Delsarte–Yudin bounds for 160 particles on the sphere S⁸ with the Riesz repulsion 1/r⁴

N = 160 classical particles lie on the unit sphere in ℝ⁹, and r is the chord between two. The energy E sums 1/r⁴ over all 12720 pairs, and E₀ is its minimum.

Bounds are rounded outwards (lower ones down, upper ones up). Gaps come from the printed bounds.

With t = x·y = 1 − r²/2, a pair has f(t) = 1/(2 − 2t)². The zonal polynomials of S⁸ are P₁ = t, P₂ = (9t² − 1)/8, P₃ = (11t³ − 3t)/8, P₄ = (143t⁴ − 66t² + 3)/80, P₅ = (39t⁵ − 26t³ + 3t)/16, P₆ = (221t⁶ − 195t⁴ + 39t² − 1)/64, … By the addition theorem, each structure factor S_k = 1 + (1/80) Σ_pairs P_k(t) is a sum of squares. For h = Σ c_k P_k,
E = 12800 c₀ − 80 h(1) + Σ_pairs (f − h) + 80 Σ_(k≥1) c_k S_k,
so E₀ ≥ 12800 c₀ − 80 h(1) if h ≤ f and c₁, c₂, … ≥ 0.

Where should h touch f? The uniform moments are ⟨t^j⟩ = 0, 1/9, 0, 1/33, 0, 5/429, … If S₁ to S_m vanished, a particle's 159 partners would have Σ t^j = 160⟨t^j⟩ − 1 = −1, 151/9, −1, 127/33, −1, 371/429, … up to j = m. Rule m, the Gauss or Radau quadrature for these sums, puts w partners at each root t of a polynomial. As f's derivatives are nonnegative, its Hermite interpolant there is an h ≤ f. Each has c_k ≥ 0, and proves E₀ ≥ 80 Σ w f. The last column is the rule's own 1 + Σ w P_(m+1)(t), which no real configuration can make negative. All entries are calculated from the unrounded t and w.
m | polynomial | t (w) | f(t) | lower bound | S_(m+1)
1 | 159t + 1 | −0.006 (159) | 0.2469 | 3140 | −19
2 | (t + 1)(711t − 71) | −1 (15.35), 0.100 (143.65) | 0.06250, 0.3085 | 3622 | −20
3 | 675t² + 36t − 71 | −0.352 (74.52), 0.299 (84.48) | 0.1368, 0.5084 | 4251 | −3.6
4 | (t + 1)(781t² − 70t − 71) | −1 (2.42), −0.260 (87.48), 0.350 (69.1) | 0.06250, 0.1575, 0.5911 | 4381 | −2.8
5 | 583t³ + 198t² − 123t − 18 | −0.604 (18.82), −0.130 (85.7), 0.394 (54.48) | 0.09714, 0.1959, 0.6813 | 4458.8 | 0.88
At m = 6 the rule needs w = −2.1 at t = −1. Rule 5 has S₇ = 2.7, S₈ = 1.2, S₉ = −0.17, S₁₀ = 0.98, S₁₁ = 1.5.

For an explicit h of degree 5, round the nodes to −0.6, −0.6, −0.1, −0.1, 0.4, 0.4 (doubled where h is tangent). Calculated unrounded and shown to 5 decimals, f's divided differences are
order 0: 0.09766, 0.09766, 0.20661, 0.20661, 0.69444, 0.69444
order 1: 0.12207, 0.21791, 0.37566, 0.97567, 2.31481
order 2: 0.19168, 0.31549, 1.20002, 2.6783
order 3: 0.24763, 0.88452, 2.95656
order 4: 0.6369, 2.07204
order 5: 1.43514
h = 0.09766 + 0.12207(t + 0.6) + 0.19168(t + 0.6)² + 0.24763(t + 0.6)²(t + 0.1) + 0.6369(t + 0.6)²(t + 0.1)² + 1.43514(t + 0.6)²(t + 0.1)²(t − 0.4)
= 0.24904 + 0.48139t + 0.67248t² + 1.21104t³ + 2.07204t⁴ + 1.43514t⁵
= 0.38655 + 0.96222 P₁ + 1.44783 P₂ + 1.57658 P₃ + 1.15918 P₄ + 0.58878 P₅.
Here f − h = (t + 0.6)²(t + 0.1)²(t − 0.4)² f⁽⁶⁾(ξ)/720 ≥ 0, h(1) = 6.12114 and E₀ ≥ 4458.

Rule 5 violates S₉ ≥ 0. Linear programs go further, with h ≤ f proved in interval arithmetic.
degree | k > 5 held at S_k ≈ 0 | nearest shells t (w) with w ≥ 0.01, uncertified | lower bound | next S_k ≤ −0.002 (k ≤ 20) | seconds
9 | 9 | −0.439 (10.12), −0.117 (82.06), 0.396 (53.79) | 4460.6 | – | 0.07

The best of 365 numerical descents has, numerically, 160 inequivalent sites, with t from −0.845 to 0.555. Its verified energy gives 4460.6 ≤ E₀ ≤ 4494.5. Random positions average 5565, so the correlation energy (the amount that the upper bound saves) is 1071. Relative to the correlation energy, the gap is 126% at degree 1, 81% at 2, 23% at 3, 11% at 4, 3.3% at 5 and 3.2% at 9.

Of the remaining gap of 33.9, Σ (f − h) supplies 58.0% (all shares are uncertified, and from unrounded values). Here the trial's pairs are assigned to the relaxed optimum's nearest shell in t:
r | partners, relaxed | partners, trial | share of gap
1.099 | 53.8 | 56.29 | 47.1%
1.494 | 82.1 | 71.14 | 7.1%
1.697 | 10.1 | 22.96 | 0.4%
1.809 | 13.0 | 8.61 | 3.4%
The S_k supply 42.0%. Forbidding P_k at degree 9 adds the last column to the relative gap. A 0 means zero within the solvers' tolerance.
k | c_k | relaxed S_k | trial S_k | share of gap | loss
1 | 0.955 | 0 | 9.3×10⁻⁷ | under 0.1% | 270%
2 | 1.43 | 0 | 0.00024 | 0.1% | 117%
3 | 1.54 | 0 | 0.0016 | 0.6% | 70%
4 | 1.12 | 0 | 0.012 | 3.2% | 19%
5 | 0.537 | 0 | 0.10 | 12.7% | 6.5%
6 | 0 | 0.96 | 1.5 | 0% | 0
7 | 0 | 2.5 | 1.8 | 0% | 0
8 | 0 | 1.2 | 0.83 | 0% | 0
9 | 0.140 | 0 | 0.77 | 25.4% | 0.17%

No slack term can exceed the gap, so a ground state has every r ≥ 0.4 (by interval bounds on the last f − h; the trial's least is 0.943) and S₁ ≤ 33.9/(80c₁) ≤ 0.45, or |Σx| ≤ 8.5.